Anticommutation bounds for the Kitaev model in a field on a trivalent cage of 2 triangles, 2 quadrilaterals, 4 pentagons and 2 heptagons

With Pauli matrices X, Y, Z on 16 sites, H is the sum of
−XᵢXⱼ on i–j = 1–8, 2–3, 4–9, 5–15, 6–7, 10–11, 12–13, 14–16
−3YᵢYⱼ on i–j = 1–3, 2–6, 4–5, 7–11, 8–9, 10–13, 12–16, 14–15
−ZᵢZⱼ on i–j = 1–2, 3–4, 5–6, 7–8, 9–10, 11–12, 13–14, 15–16
−2Zᵢ on every site
Bound its lowest eigenvalue E₀.

Bounds, including those on the stars' eigenvalues, are rounded outwards (lower ones down, upper ones up). Percentages come from the printed bounds.

The 40 terms alone give E₀ ≥ −16×1 − 8×3 − 16×2 = −72. If strings P anticommute in pairs, (Σ cP)² = Σ c². Split H into such groups, and add up their minima:
  −X₁X₈ − 3Y₁Y₃ − 2Z₁ ≥ −√14
  −X₂X₃ − 3Y₂Y₆ − 2Z₂ ≥ −√14
  −X₄X₉ − 3Y₈Y₉ − 2Z₉ ≥ −√14
  −X₅X₁₅ − 3Y₄Y₅ − 2Z₅ ≥ −√14
  −X₆X₇ − 3Y₇Y₁₁ − 2Z₇ ≥ −√14
  −X₁₀X₁₁ − 3Y₁₀Y₁₃ − 2Z₁₀ ≥ −√14
  −X₁₂X₁₃ − 3Y₁₂Y₁₆ − 2Z₁₂ ≥ −√14
  −X₁₄X₁₆ − 3Y₁₄Y₁₅ − 2Z₁₄ ≥ −√14
  the 16 terms left, one by one, ≥ −24
So E₀ ≥ −8×√14 − 8×1 − 8×2 ≥ −53.934.

Halving some terms between two groups does better:
  −0.5X₁X₈ − 1.5Y₁Y₃ − 2Z₁ ≥ −√6.5
  −0.5X₁X₈ − 1.5Y₈Y₉ − 2Z₈ ≥ −√6.5
  −0.5X₂X₃ − 1.5Y₁Y₃ − 2Z₃ ≥ −√6.5
  −0.5X₂X₃ − 1.5Y₂Y₆ − 2Z₂ ≥ −√6.5
  −0.5X₄X₉ − 1.5Y₄Y₅ − 2Z₄ ≥ −√6.5
  −0.5X₄X₉ − 1.5Y₈Y₉ − 2Z₉ ≥ −√6.5
  −0.5X₅X₁₅ − 1.5Y₄Y₅ − 2Z₅ ≥ −√6.5
  −0.5X₅X₁₅ − 1.5Y₁₄Y₁₅ − 2Z₁₅ ≥ −√6.5
  −0.5X₆X₇ − 1.5Y₂Y₆ − 2Z₆ ≥ −√6.5
  −0.5X₆X₇ − 1.5Y₇Y₁₁ − 2Z₇ ≥ −√6.5
  −0.5X₁₀X₁₁ − 1.5Y₇Y₁₁ − 2Z₁₁ ≥ −√6.5
  −0.5X₁₀X₁₁ − 1.5Y₁₀Y₁₃ − 2Z₁₀ ≥ −√6.5
  −0.5X₁₂X₁₃ − 1.5Y₁₀Y₁₃ − 2Z₁₃ ≥ −√6.5
  −0.5X₁₂X₁₃ − 1.5Y₁₂Y₁₆ − 2Z₁₂ ≥ −√6.5
  −0.5X₁₄X₁₆ − 1.5Y₁₂Y₁₆ − 2Z₁₆ ≥ −√6.5
  −0.5X₁₄X₁₆ − 1.5Y₁₄Y₁₅ − 2Z₁₄ ≥ −√6.5
  the 8 terms left, one by one, ≥ −8
So E₀ ≥ −16×√6.5 − 8×1 ≥ −48.793.

Or split H into stars, each with the field on a site and half of each of its bonds. Their lowest eigenvalues are at least −2.959 for {1…16}, so E₀ ≥ −47.344.

From above, take a stabilizer state with Z₁ = Z₂ = Z₃ = Z₄ = Z₅ = Z₆ = Z₇ = Z₈ = Z₉ = Z₁₀ = Z₁₁ = Z₁₂ = Z₁₃ = Z₁₄ = Z₁₅ = Z₁₆ = +1. Then Z₁Z₂ = Z₁·Z₂ = +1, Z₃Z₄ = Z₃·Z₄ = +1, Z₅Z₆ = Z₅·Z₆ = +1, Z₇Z₈ = Z₇·Z₈ = +1, Z₉Z₁₀ = Z₉·Z₁₀ = +1, Z₁₁Z₁₂ = Z₁₁·Z₁₂ = +1, Z₁₃Z₁₄ = Z₁₃·Z₁₄ = +1 and Z₁₅Z₁₆ = Z₁₅·Z₁₆ = +1. The other 16 terms average 0, as each anticommutes with one of these (X₁X₈ with Z₁, X₂X₃ with Z₂, X₄X₉ with Z₄, X₅X₁₅ with Z₅, X₆X₇ with Z₆, X₁₀X₁₁ with Z₁₀, X₁₂X₁₃ with Z₁₂, X₁₄X₁₆ with Z₁₄, …). So E₀ ≤ −16×2 − 8×1 = −40.

A Lanczos vector on 65,536 states certifies E₀ ≤ −46.32459. Relative to that upper bound, the groups are 5.3% off, the stars 2.2% and the stabilizer state 14%. A moment bound minimizes ⟨H⟩ requiring only ⟨O†O⟩ ≥ 0, for O in the span of 1 and:
  the 48 single Paulis (376 moments after symmetry): E₀ ≥ −49.015, 5.8% off
  the 40 terms, knowing only which anticommute (Lovász): E₀ ≥ −47.329, 2.2% off
  the terms, with their true products (716 moments, 0.3 s): E₀ ≥ −46.520, 0.42% off

Uncertified means of each type of term:
term | Lovász | last relaxation | a ground state
XX | 0.169 | 0.155 | 0.137
YY | 0.507 | 0.465 | 0.455
ZZ | 0.845 | 0.792 | 0.776
Z | 0.845 | 0.868 | 0.878